Quantum Max Cut on a graph with 9 vertices and 17 edges

On 9 qubits, hᵢⱼ = (1 − SWAPᵢⱼ)/2 projects on a singlet. Bound the top eigenvalue λ of Σ hᵢⱼ over the 17 edges 1–2, 1–4, 1–8, 2–3, 2–8, 3–4, 3–5, 4–5, 5–6, 5–7, 5–9, 6–7, 6–8, 6–9, 7–8, 7–9, 8–9.

Bounds are rounded outwards (lower ones down, upper ones up). Percentages come from the printed bounds, and the share of λ that the matching achieves is rounded down.

Any state's score bounds λ from below. A maximum cut, {1,3,5,8,9} | {2,4,6,7}, misses 1–8, 3–5, 5–9, 6–7, 8–9, and scores 12/2 as a product state. Singlets on the matching 1–8, 2–3, 5–9, 6–7 leave 1/4 on the other edges, and score 4 + 13/4 = 7.25.

From above, a star of d edges has Σh ≤ (d+1)/2, so the positive parts of 2⟨h⟩ − 1 form a fractional matching. Its dual, yᵢ + yⱼ ≥ 1 with y = 1/2 on every vertex, gives λ ≤ (17 + 4.5)/2 = 10.75.

Squares of Hermitian operators are nonnegative, and expand by h² = h and {hᵢⱼ, hᵢₖ} = (hᵢⱼ + hᵢₖ − hⱼₖ)/2. Images are under the 24 symmetries generated by (7 9), (1 2)(3 4), (6 7) and (1 3)(2 4)(5 8).
  (6 − 2h₁₂ − 4h₁₄ − 3h₁₈)² = 36 − 13h₁₂ − 22h₁₄ − 18h₁₈ − 4h₂₄ − 3h₂₈ − 6h₄₈, weight 2, 4 images
  (5 − 3(h₅₆ + h₆₇ + h₆₈ + h₆₉))² = 25 − 7.5(h₅₆ + h₆₇ + h₆₈ + h₆₉) − 4.5(h₅₇ + h₅₈ + h₅₉ + h₇₈ + h₇₉ + h₈₉), weight 4, 3 images
  (6 − (h₁₈ + h₂₈) − 3(h₆₈ + h₇₈ + h₈₉))² = 36 − 6(h₁₈ + h₂₈) − 15(h₆₈ + h₇₈ + h₈₉) − 0.5h₁₂ − 1.5(h₁₆ + h₁₇ + h₁₉ + h₂₆ + h₂₇ + h₂₉) − 4.5(h₆₇ + h₆₉ + h₇₉), weight 2, 2 images
  (3 − 2(h₁₂ + h₁₈ + h₂₈))² = 9 − 6(h₁₂ + h₁₈ + h₂₈), weight 7, 2 images
The weighted sum is ≥ 0, with constant 4×2×36 + 3×4×25 + 2×2×36 + 2×7×9 = 858. Dropping non-edges, each coefficient of −h should reach 96:
  1–2, 3–4: 2×2×13 + 2×0.5 + 7×6 = 95, short by 1 each
  1–4, 2–3: 2×2×22 = 88, short by 8 each
  1–8, 2–8, 3–5, 4–5: 2×18 + 2×3 + 2×6 + 7×6 = 96
  5–6, 5–7, 5–9, 6–8, 7–8, 8–9: 4×7.5 + 2×4×4.5 + 2×15 = 96
  6–7, 6–9, 7–9: 2×4×7.5 + 4×4.5 + 2×2×4.5 = 96
Since h ≤ 1, λ ≤ (858 + 18)/96 = 9.125.

Diagonalization certifies 8.06532 ≤ λ ≤ 8.06533. Measured from the lower end, the stars are 33% off and these squares 13%. At level k of a hierarchy, a semidefinite program finds the best sum of squares of degree-k polynomials in Paulis or swaps:
  Pauli level 1 (9 moments): λ ≤ 10.2501, 27% off
  swap level 1 (56 moments): λ ≤ 8.5249, 5.7% off
  Pauli level 2 (56 moments, 0.1 s): λ ≤ 8.3564, 3.6% off
  swap level 1 plus products of two edges (139 moments, 0.2 s): λ ≤ 8.06533, <0.001% off

Uncertified ⟨h⟩ at swap level 1 (in brackets, one of several top eigenstates, symmetrized), for one edge of each symmetry class: 0.59 (0.68) on 1–2, 0.77 (0.79) on 1–4, 0.41 (0.29) on 1–8, 0.49 (0.41) on 5–6, 0.41 (0.50) on 6–7. The relaxation puts 12.367 on the 36 pairs within {1…9}, where a total spin ≥ 1/2 allows (9 − 1)(9 + 3)/8 = 12. That constraint alone gives 8.4043, closing 26% of the gap. Summed before rounding, the relaxation puts 4.150 on 5–6, 5–7, 5–9, 6–7, 6–8, 6–9, 7–8, 7–9, 8–9, whose top eigenvalue is ≈ 4.000. That constraint alone gives 8.4445, closing 17% of the gap.

Total spin 9/2 scores 0. For each lower total spin S, the top eigenvalue, and its bound from swap level 1 with ⟨hS²⟩ = S(S+1)⟨h⟩ imposed:
  S = 7/2, irrep [8,1], dimension 9 − 1 = 8: x/2 ≈ 3.323, where x² − 8x + 9 = 0; bound 3.328
  S = 5/2, irrep [7,2], dimension 36 − 9 = 27: 6.039; bound 6.081
  S = 3/2, irrep [6,3], dimension 84 − 36 = 48: x/2 ≈ 7.435, where x³ − 29x² + 259x − 727 = 0; bound 7.608
  S = 1/2, irrep [5,4], dimension 126 − 84 = 42: x/2 ≈ 8.065, where x⁴ − 48x³ + 846x² − 6480x + 18160 = 0; bound 8.373
Only S = 1/2 has a bound reaching λ.

By the printed squares alone, the matching achieves 7.25/9.125 ≥ 79.4% of λ.